Cutting a C₁₄H₁₄ hydrocarbon with one hexagon into fragments: lower bounds in the extended Hubbard model

The molecule is C₁₄H₁₄, with the SMILES C=CC=CC1=CC=C(C=C)C(=C)C1=C. Its 14 carbons, numbered in that order, have one π orbital each, and the 14 bonds are 1–2–…–10, 11–12, 13–14, 5–13, 8–11 and 11–13. The Hamiltonian is H = −Σ tᵢⱼhᵢⱼ + U Σ nᵢ↑nᵢ↓ + V Σ (nᵢ − 1)(nⱼ − 1), where hᵢⱼ = Σσ (c†ᵢσ cⱼσ + h.c.) hops along a bond. The hopping tᵢⱼ is 0.9 on 2–3, 4–5, 5–13, 6–7, 8–9, 8–11 and 11–13, and 1.1 on the other bonds, with U = 12 and V = 1.5 on the bonds.

We bound E₀, the lowest energy of this finite lattice model with 14 π electrons, using interacting pieces of at most six atoms.

Bounds are rounded outwards (lower ones down, upper ones up). Gaps and percentages come from the printed numbers.

From above, the best determinant found, which breaks spin symmetry with |n↑ − n↓| up to 0.98, gives −2.661 and a matrix-product state of bond dimension 200 gives E₀ ≤ −3.777, with a hopping energy of −7.27. For a lower bound, put xᵢ = nᵢ − 1 and qᵢ = xᵢ²/2. Since Σxᵢ = 0, the on-site terms equal 12Σqᵢ. If H is cut into pieces, E₀ is at least the sum of their lowest eigenvalues, each taken over all electron numbers N and spins S (Anderson's bound).

Start with the bonds. Each term is shared equally among those of the 14 pieces that contain it. Like pieces share a row.

piece | how many | N, S | energy ≥
−1.1h₁₂ + 12q₁ + 6q₂ + 1.5x₁x₂ | 2 | 2, 0 | −0.59771
−0.9h₂₃ + 6(q₂ + q₃) + 1.5x₂x₃ | 2 | 2, 0 | −0.63141
−1.1h₃₄ + 6(q₃ + q₄) + 1.5x₃x₄ | 1 | 2, 0 | −0.89683
−0.9h₄₅ + 6q₄ + 4q₅ + 1.5x₄x₅ | 2 | 2, 0 | −0.76048
−1.1h₅₆ + 4q₅ + 6q₆ + 1.5x₅x₆ | 2 | 2, 0 | −1.06114
−0.9h₅,₁₃ + 4(q₅ + q₁₃) + 1.5x₅x₁₃ | 3 | 2, 0 | −0.94147
−1.1h₁₁,₁₂ + 4q₁₁ + 12q₁₂ + 1.5x₁₁x₁₂ | 2 | 2, 0 | −0.67461

So E₀ ≥ −2×0.59771 − 2×0.63141 − 0.89683 − 2×0.76048 − 2×1.06114 − 3×0.94147 − 2×0.67461 = −11.17194. The pieces' ground states disagree: ⟨q₁₁⟩ is 0.043 in {11, 12} but 0.107 in {11, 13} (the trial state has 0.029). Moving a little of a term to the piece where it contributes the higher energy raises the sum.

The next table tunes the shares, then adds a free-electron piece that spans the whole graph (its minimum is −Σ|one-electron levels|), and then lets overlapping pieces trade terms Sᵢ·Sⱼ, xᵢxⱼ and longer hops that cancel in the sum. A piece that lies inside a larger one is dropped. A linking piece is a bond that those rings miss, with its neighbours if that makes at most six.

pieces | how many | atoms in each | equal | tuned | free piece | trades | gap/hopping energy | seconds
bonds | 14 | 2 | −11.172 | −10.646 | −10.306 | −10.306 | 90% | 3.0
stars (an atom and its neighbours) | 10 | 3–4 | −5.964 | −4.200 | −4.200 | −4.191 | 5.7% | 8.0
connected triples | 18 | 3 | −6.758 | −4.982 | −4.982 | −4.940 | 16% | 9.5
hexagons with linking pieces | 7 | 4–6 | −5.550 | −3.998 | −3.998 | −3.951 | 2.4% | 28
connected sets of four | 27 | 4 | −6.389 | −4.090 | −4.090 | −4.047 | 3.7% | 56
bonds with all their neighbours | 10 | 4–6 | −5.592 | −3.972 | −3.972 | −3.929 | 2.1% | 51

For the bonds with all their neighbours, the three steps remove 89%, 0% and 2% of the equal shares' gap.

Here is a whole certificate on the bonds with all their neighbours, with the shares from the column “tuned” rounded. A piece's slack is its mean in the trial state less its bound.

piece | copies | N, S | energy ≥ | slack
−1.1h₁₂ − 0.88h₂₃ − 0.28h₃₄ + 12q₁ + 11.83q₂ + 6.73q₃ − 0.16q₄ + 1.5x₁x₂ − 0.65x₂x₃ + 0.7x₃x₄ | 1 | 4, 0 | −0.678 | 0.011
−0.02h₂₃ − 0.53h₃₄ − 0.35h₄₅ + 0.17q₂ + 5.06q₃ + 6.21q₄ − 0.01q₅ + 2.15x₂x₃ + 0.6x₃x₄ − 0.9x₄x₅ | 1 | 3, 1/2 or 5, 1/2 | −0.266 | 0.019
−0.29h₃₄ − 0.35h₄₅ − 0.19h₅₆ − 0.11h₅,₁₃ + 0.21q₃ + 5.73q₄ + 4.06q₅ + 0.48q₆ + 0.01q₁₃ + 0.2x₃x₄ + 0.7x₄x₅ + 0.48x₅x₆ + 0.62x₅x₁₃ | 1 | 4, 0 or 6, 0 | −0.259 | 0.023
−0.13h₄₅ − 0.55h₅₆ − 0.11h₅,₁₃ − 0.24h₆₇ + 0.12q₄ + 4.63q₅ + 5.86q₆ + 0.18q₇ + 0.04q₁₃ + 0.85x₄x₅ + 0.16x₅x₆ + 0.88x₅x₁₃ + 0.33x₆x₇ | 1 | 4, 0 or 6, 0 | −0.298 | 0.031
−0.07h₄₅ − 0.13h₅₆ − 0.4h₅,₁₃ − 0.22h₁₁,₁₃ − 0.55h₁₃,₁₄ + 0.1q₄ + 3.46q₅ + 0.16q₆ − 0.02q₁₁ + 5.77q₁₃ + 6q₁₄ + 0.85x₄x₅ + 0.53x₅x₆ + 0.12x₅x₁₃ + 0.3x₁₁x₁₃ + 0.64x₁₃x₁₄ | 1 | 6, 0 | −0.364 | 0.017
−0.23h₅₆ − 0.41h₆₇ − 0.3h₇₈ − 0.11q₅ + 5.33q₆ + 5.64q₇ + 0.38q₈ + 0.33x₅x₆ + x₆x₇ + 0.17x₇x₈ | 1 | 4, 0 | −0.279 | 0.029
−0.28h₅,₁₃ − 0.29h₈,₁₁ − 0.55(h₁₁,₁₂ + h₁₃,₁₄) − 0.46h₁₁,₁₃ − 0.03q₅ + 0.04q₈ + 6.16q₁₁ + 5.99q₁₂ + 6.2q₁₃ + 6q₁₄ − 0.12x₅x₁₃ − 0.1x₈x₁₁ + 0.88x₁₁x₁₂ + 0.93x₁₁x₁₃ + 0.86x₁₃x₁₄ | 1 | 6, 0 | −0.575 | 0.012
−0.25h₆₇ − 0.52h₇₈ − 0.1h₈₉ − 0.11h₈,₁₁ + 0.17q₆ + 5.75q₇ + 4.51q₈ + 0.1q₉ + 0.06q₁₁ + 0.17x₆x₇ + 0.25x₇x₈ + 0.96x₈x₉ + 0.82x₈x₁₁ | 1 | 5, 1/2 | −0.276 | 0.027
−0.14h₇₈ − 0.74h₈₉ − 0.09h₈,₁₁ − 1.1h₉,₁₀ + 0.31q₇ + 3.56q₈ + 11.79q₉ + 12q₁₀ + 0.02q₁₁ + 0.59x₇x₈ − 0.38x₈x₉ + 0.63x₈x₁₁ + 1.5x₉x₁₀ | 1 | 4, 0 or 6, 0 | −0.615 | 0.015
−0.14h₇₈ − 0.06h₈₉ − 0.41h₈,₁₁ − 0.55h₁₁,₁₂ − 0.22h₁₁,₁₃ + 0.12q₇ + 3.51q₈ + 0.11q₉ + 5.78q₁₁ + 6.01q₁₂ − 0.02q₁₃ + 0.49x₇x₈ + 0.92x₈x₉ + 0.15x₈x₁₁ + 0.62x₁₁x₁₂ + 0.27x₁₁x₁₃ | 1 | 5, 1/2 or 7, 1/2 | −0.369 | 0.017

So E₀ ≥ −0.678 − 0.266 − 0.259 − 0.298 − 0.364 − 0.279 − 0.575 − 0.276 − 0.615 − 0.369 = −3.979. The slacks add up to 0.201, which is this certificate's gap up to rounding, and 15% of that lies in the piece on {4, 5, 6, 7, 13}. The best entry in the table of all the cuts gives −3.929 ≤ E₀ ≤ −3.777.